Foreseeing from small pieces where a 2-RDM bound needs help: 6 electrons in 6 orbitals of selenium dioxide with its O1–Se–O3 angle at 85°

Selenium dioxide (O₂Se, SMILES O=[Se]=O, with its heavy atoms numbered from the left), with its O1–Se–O3 angle set to 85°. Bond lengths in Å: O1–Se, Se–O3 1.57. We keep 6 electrons in 6 localized RHF/def2-SVP orbitals, and freeze the other 44. Filled in the mean field: 1 = σ(O1–Se), 2 = σ(Se–O3), 3 = π(Se–O3). Empty: 4 = π*(O1–Se–O3), 5 = σ*(O1–Se), 6 = σ*(Se–O3).

H = Σ h_pq E_pq + ½ Σ (pq|rs)(E_pq E_rs − δ_qr E_ps), where E_pq = a_p†a_q + b_p†b_q, and a and b annihilate up and down electrons. Our bounds are for this finite model, defined by these rounded integrals, with h_pq = h_qp, (pq|rs) = (qp|rs) = (rs|pq) and all others zero. Repulsion integrals under 4 were replaced by their mean field. All energies are in millihartree.
h11 = −3082, h22 = −3595, h33 = −2792, h44 = −2258, h55 = −1967, h66 = −2266, h12 = −129, h15 = −24, h16 = −62, h25 = 37, h26 = 295, h34 = −232, h56 = 32
(11|11) = 783, (11|22) = 337, (11|33) = 296, (11|44) = 405, (11|55) = 571, (11|66) = 351, (22|22) = 783, (22|33) = 583, (22|44) = 405, (22|55) = 351, (22|66) = 571, (33|33) = 579, (33|44) = 389, (33|55) = 309, (33|66) = 467, (44|44) = 394, (44|55) = 381, (44|66) = 381, (55|55) = 481, (55|66) = 354, (66|66) = 481
(12|12) = 5, (14|14) = 12, (15|15) = 139, (16|16) = 8, (23|23) = 62, (24|24) = 12, (25|25) = 8, (26|26) = 139, (34|34) = 106, (35|35) = 6, (36|36) = 25, (45|45) = 21, (46|46) = 21, (56|56) = 20
(11|12) = 8, (11|15) = 137, (11|16) = 4, (11|25) = −17, (11|26) = 38, (11|34) = −50, (11|56) = −28, (22|12) = 8, (22|15) = −38, (22|16) = 17, (22|25) = −4, (22|26) = −137, (22|34) = 102, (22|56) = −28, (33|12) = 5, (33|15) = −21, (33|16) = 12, (33|26) = −119, (33|34) = 133, (33|56) = −22, (44|15) = 15, (44|16) = 4, (44|25) = −4, (44|26) = −15, (44|34) = 7, (44|56) = −13, (55|12) = 4, (55|15) = 76, (55|25) = −8, (55|26) = 27, (55|34) = −35, (55|56) = −15, (66|12) = 4, (66|15) = −27, (66|16) = 8, (66|26) = −76, (66|34) = 56, (66|56) = −15
(12|16) = 5, (12|25) = −5, (12|56) = −8, (13|14) = −4, (15|16) = −5, (15|26) = −11, (15|56) = −8, (16|25) = −6, (16|56) = −9, (23|24) = 10, (23|36) = −9, (23|45) = 7, (23|46) = −28, (24|36) = −16, (25|26) = −5, (25|56) = 9, (26|34) = −93, (26|56) = 8, (34|56) = −5, (35|36) = −4, (35|45) = −8, (45|46) = −5

We want to raise a lower bound on the energy E of the lowest singlet. In a large molecule, trying every condition would be too slow. Can small pieces of it, as in the method of increments, tell us which to add? The variational 2-RDM (two-electron reduced density matrix) lower bound, or bootstrap, is a semidefinite program. Its unknowns are the one- and two-body moments (expectation values), and it minimizes ⟨H⟩ under conditions that the true state meets. The moments that it finds, the minimizer, need not be those of any state. They can be taken real, and averaged over spin rotations and the changes of orbitals' signs that leave H unchanged. We start with the sum rules ⟨N⟩ = 6, ⟨E_pq N⟩ = 6⟨E_pq⟩ and ⟨S²⟩ = 0, and with ⟨O†O⟩ ≥ 0 for every O that removes two electrons (the P condition), adds two (Q) or moves one (G). At each step we try several further conditions, and keep the cheapest that gains at least three quarters as much as the best.

For orbital 1, say, α1 = a1†a1, β1 = b1†b1, α1′ = 1 − α1, n1 = E11, m1 = 2 − n1, S1 is its spin, and s1 and d1 project on single and double occupation. A configuration lists the number of electrons in each orbital. The upper bound comes from a truncated configuration-interaction (CI) trial state, here multireference CISD (up to two electrons moved from 222000 or 220200), at −12116.947. Its main configurations, with their weights rounded down, are 222000 94.5%, 220200 2.5%, 211101 1.0%, 221100 0.89%, 022020 0.44%, 202002 0.34%. We build several such states with the help of full CI, which is affordable here, and pick one with a small error. Full CI also guides the search, by showing how much is left to gain. Numbers are computed in floating point unless they are called proved. Proved bounds are rounded outwards. Unproved energies and gains can be off by 1 in their last digit, as we round them so that they add up. Working uses the printed numbers, an expectation value given without working uses the unrounded moments, and a 0 may be a small number rounded.

We group each empty orbital with the filled one with which it has the largest exchange integral (pq|pq), which gives {1,5}, {2,6} and {3,4}. A piece is a few of these groups, with the other orbitals frozen at their mean-field occupations. P, Q and G are exact for two electrons or two holes, so the error starts with pairs of groups. We compare them with the lowest singlet of each such piece that has two to four empty orbitals.
piece | filled orbitals | largest integral that excites both | gap
{1,2,5,6} | σ(O1–Se) and σ(Se–O3) | (15|26) = −11 | 0.403
{1,3,4,5} | σ(O1–Se) and π(Se–O3) | none | 0.807
{2,3,4,6} | σ(Se–O3) and π(Se–O3) | (26|34) = −93 | 0.972
If these errors simply added, the whole bound's would be 2.182.

Step 1. P, Q and G give −12120.552, which leaves a gap of 3.605. We show a few of the moments, rounded, in units of 10⁻⁴. We mostly pick ones that differ a lot from the trial state's, or that a test below depends on.
moment | meaning | trial state | minimizer
m1m3 | holes in σ(O1–Se) times holes in π(Se–O3) | 9 | 223
m1n4 | holes in σ(O1–Se) times electrons in π*(O1–Se–O3) | 10 | 217
m1n5 | holes in σ(O1–Se) times electrons in σ*(O1–Se) | 185 | 236
m2n6 | holes in σ(Se–O3) times electrons in σ*(Se–O3) | 257 | 307
m3n6 | holes in π(Se–O3) times electrons in σ*(Se–O3) | 144 | 203
E51² | a pair from σ(O1–Se) to σ*(O1–Se) | −1327 | −1485
E62E43 | electrons from σ(Se–O3) to σ*(Se–O3) and from π(Se–O3) to π*(O1–Se–O3) | 1890 | 2000
Against the trial state, the minimizer changes the terms of H that move no electrons by +5.71. Among the others, it saves most on moving two electrons from σ(Se–O3) and π(Se–O3) to π*(O1–Se–O3) and σ*(Se–O3) (−2.26), then a pair from σ(O1–Se) to σ*(O1–Se) (−2.20), then a pair from σ(Se–O3) to σ*(Se–O3) (−1.60).
With K = n4 + n5 + n6 electrons excited, ⟨K(K − 1)⟩/⟨K⟩ would be 1 for double excitations alone. It is 0.96 in the trial state and 1.51 in the minimizer, whose excitations come in larger bunches.

To find the numbered tests, we scan thousands of simple inequalities at the minimizer, and pick a few that it breaks, favouring short ones with a large estimated gain.

Erdahl's T2 condition is ⟨O†O + OO†⟩ ≥ 0 for any sum O of products of a creator followed by two annihilators. The three-body terms cancel.
(1) This tests the amplitude for moving a pair from σ(O1–Se) to π(Se–O3) with the T2 operators u = b3†a1a5 and v = b1†a3a5, writing (u,v) for ⟨u†v + vu†⟩.
(u,u) = ⟨α1β3′α5 + α1′β3α5′⟩ = ⟨α1′ − α1′β3′ − α1′α5 + β3′α5⟩ = 61 − 56 − 59 + 42 = −12, which is already impossible
(v,v) = ⟨β1′α3α5 + β1α3′α5′⟩ = ⟨α3′ − β1′α3′ + β1′α5 − α3′α5⟩ = 397 − 56 + 59 − 47 = 353
(u,v) = ⟨−a3†b3†b1a1⟩ = −35
For O = 10u + v, (O,O) = 100(−12) + 353 + 20(−35) = −1547, which is impossible. The trial state gives 281.

(2) X = α2′ + α3′ − α6 takes integer values, so X(X − 1) ≥ 0.
⟨½X(X − 1)⟩ = ⟨α6 + α2′α3′ − α2′α6 − α3′α6⟩ = 110 + 22 − 102 − 41 = −11, which is impossible. The trial state gives 0.7.

T1 is like T2, but for products of three annihilators. Braces limit O to some orbitals. Doublet or quartet limits O to that spin. We can ask that a few orbitals have a positive reduced density matrix, with only the electron numbers and spins that the other orbitals can complete. Its higher moments are new unknowns, shared with any other condition on those orbitals.
A condition's cost is its number of Lagrange multipliers: one for an equation or inequality, and r(r + 1)/2 for each spin block with r rows, which makes 2034 for P, Q and G. Its gain is the rise in the bound when we add it and solve again. Its gain in its piece is defined in the same way, for the piece made of its own orbitals, with the conditions kept so far that lie there.
condition | cost | gain in its piece | gain
T1 on {1,2,5,6} | 220 | 0.393 | 0.470
T1 on {2,3,4,6} | 220 | 0.563 | 0.692
quartet T2 on {1,2,5,6} | 300 | 0.393 | 0.538
quartet T2 on {1,3,4,5} | 300 | 0.520 | 0.633
quartet T2 on {2,3,4,6} | 300 | 0.563 | 0.718
density matrix of {1,3,4,5} | 860 | 0.807 | 1.044
We keep the density matrix of {1,3,4,5}, and the gap falls to 2.561.

Step 2.
moment | meaning | trial state | minimizer
d5 | σ*(O1–Se) doubly occupied | 46 | 52
m1m2 | holes in σ(O1–Se) times holes in σ(Se–O3) | 2 | 94
m1n6 | holes in σ(O1–Se) times electrons in σ*(Se–O3) | 3 | 95
m2n5 | holes in σ(Se–O3) times electrons in σ*(O1–Se) | 2 | 88
E62E43 | electrons from σ(Se–O3) to σ*(Se–O3) and from π(Se–O3) to π*(O1–Se–O3) | 1890 | 1984
⟨K(K − 1)⟩/⟨K⟩ is 1.19, against 0.96 in the trial state.

The negative eigenvalues of the whole T1 matrix, over spin orbitals, add up to −532 in those units, with most weight on products of the orbitals 346 (7%), 136 (7%), 246 (7%) and 234 (7%). Those of T2 add up to −2512, led by 6†34 (3%), 4†34 (3%), 6†26 (3%) and 3†26 (3%).

(3) This tests the amplitude for moving two electrons from σ(Se–O3) and σ*(O1–Se) to σ(O1–Se) and σ*(Se–O3) with the T2 operators u = b5†a1a5 and v = b6†a2a5.
(u,u) = ⟨α1α5β5′ + α1′α5′β5⟩ = ⟨α5 − α1′α5 + α1′β5 − α5β5⟩ = 55 − 54 + 52 − 52 = 1
(v,v) = ⟨α2α5β6′ + α2′α5′β6⟩ = ⟨α5 − α2′α5 + α2′β6 − α5β6⟩ = 55 − 24 + 50 − 20 = 61
(u,v) = ⟨−a1†b6†b5a2⟩ = −19
For O = 5u + v, (O,O) = 25(1) + 61 + 10(−19) = −104, which is impossible. The trial state gives 40.

(4) This tests the amplitude for moving two electrons from σ(Se–O3) and σ*(O1–Se) to σ(O1–Se) and σ*(Se–O3) with the T1 operators u = a2b5a6, v = a1a5b5 and w = a1a6b6.
(u,u) = ⟨α2β5α6 + α2′β5′α6′⟩ = ⟨α2′ − α2′β5 − α2′α6 + β5α6⟩ = 104 − 20 − 102 + 20 = 2
(v,v) = ⟨α1α5β5 + α1′α5′β5′⟩ = ⟨α1′ − α1′α5 − α1′β5 + α5β5⟩ = 56 − 54 − 52 + 52 = 2
(w,w) = ⟨α1α6β6 + α1′α6′β6′⟩ = ⟨α1′ − α1′α6 − α1′β6 + α6β6⟩ = 56 − 25 − 23 + 52 = 60
(u,v) = ⟨−a2†a6†a5a1⟩ = 0
(u,w) = ⟨−a1†b6†b5a2⟩ = −19
(v,w) = ⟨a6†b6†b5a5⟩ = 16
For O = 3u − 2v + w, (O,O) = 9(2) + 4(2) + 60 − 12(0) + 6(−19) − 4(16) = −92, which is impossible. The trial state gives 80.

condition | cost | gain in its piece | gain
T1 on {1,3,4,5} | 220 | 0.000 | 0.000
T1 on {2,3,4,6} | 220 | 0.563 | 0.403
quartet T2 on {1,2,5,6} | 300 | 0.393 | 0.385
quartet T2 on {2,3,4,6} | 300 | 0.563 | 0.400
density matrix of {1,2,5,6} | 860 | 0.403 | 0.705
We keep the density matrix of {1,2,5,6}, and the gap falls to 1.856.

Step 3.
moment | meaning | trial state | minimizer
d6 | σ*(Se–O3) doubly occupied | 41 | 49
m3 | holes in π(Se–O3) | 727 | 786
n4 | electrons in π*(O1–Se–O3) | 718 | 780
S3·S6 | spin correlation of π(Se–O3) and σ*(Se–O3) | 21 | 27
E62E43 | electrons from σ(Se–O3) to σ*(Se–O3) and from π(Se–O3) to π*(O1–Se–O3) | 1890 | 1969

(5) W = 3 S2·S6 − 5 S3·S6 vanishes unless σ*(Se–O3) has an unpaired electron. If only orbital 2 has one too, W ≥ −9/4, and if only 3 has, W ≥ −5/4. If both have, W is −½ in the quartet and −3 or 4 in the doublets. So W ≥ −3 s6.
⟨3 s6 + 3 S2·S6 − 5 S3·S6⟩ = 3(115) + 3(−78) − 5(27) = −24, which is impossible. The trial state gives 10.7.

T2′ extends T2 by letting each of its two squares add its own single annihilators, on any of the same orbitals, to O.
condition | cost | gain in its piece | gain
T1 on {1,2,5,6} | 220 | 0.000 | 0.000
T1 on {2,3,4,6} | 220 | 0.563 | 0.522
T2′ on {1,2,5,6} | 2928 | 0.000 | 0.000
T2′ on {1,3,4,5} | 2928 | 0.000 | 0.000
T2′ on {2,3,4,6} | 2928 | 0.967 | 0.749
The last addition has raised the gain of T1 on {2,3,4,6} from 0.403 to 0.522. We keep T2′ on {2,3,4,6}, and the gap falls to 1.107.

In one more step we solve with 5 conditions, but find none that narrows the gap, so we stop.

At two of the three steps, a condition with the largest gain in its piece also gained most in the whole. These three additions cost 4648. Leaving out each addition in turn would lose 0.625, 0.931 and 0.749. For comparison, P, Q and G would leave 1.547 with all of T1 at a cost of 2695, or 0.538 with all of T2′ at a cost of 30201.

For the conditions that we kept, the Lagrange multipliers write H as a constant plus terms with nonnegative expectation values (a sum-of-squares certificate, too long to print). Rounding them and the trial state, checking in exact arithmetic and rounding the result outwards proves −12118.054 ≤ E ≤ −12116.946.
Evaluating the certificate in the trial state shows where the remaining gap is, rounded so as to add up: 0.074 in P, 0.056 in Q, 0.439 in G, 0.157 in the density matrix of {1,3,4,5}, 0.152 in the density matrix of {1,2,5,6} and 0.229 in T2′ on {2,3,4,6}. Full CI gives −12117.436, so 0.489 of the gap is the trial state's own error.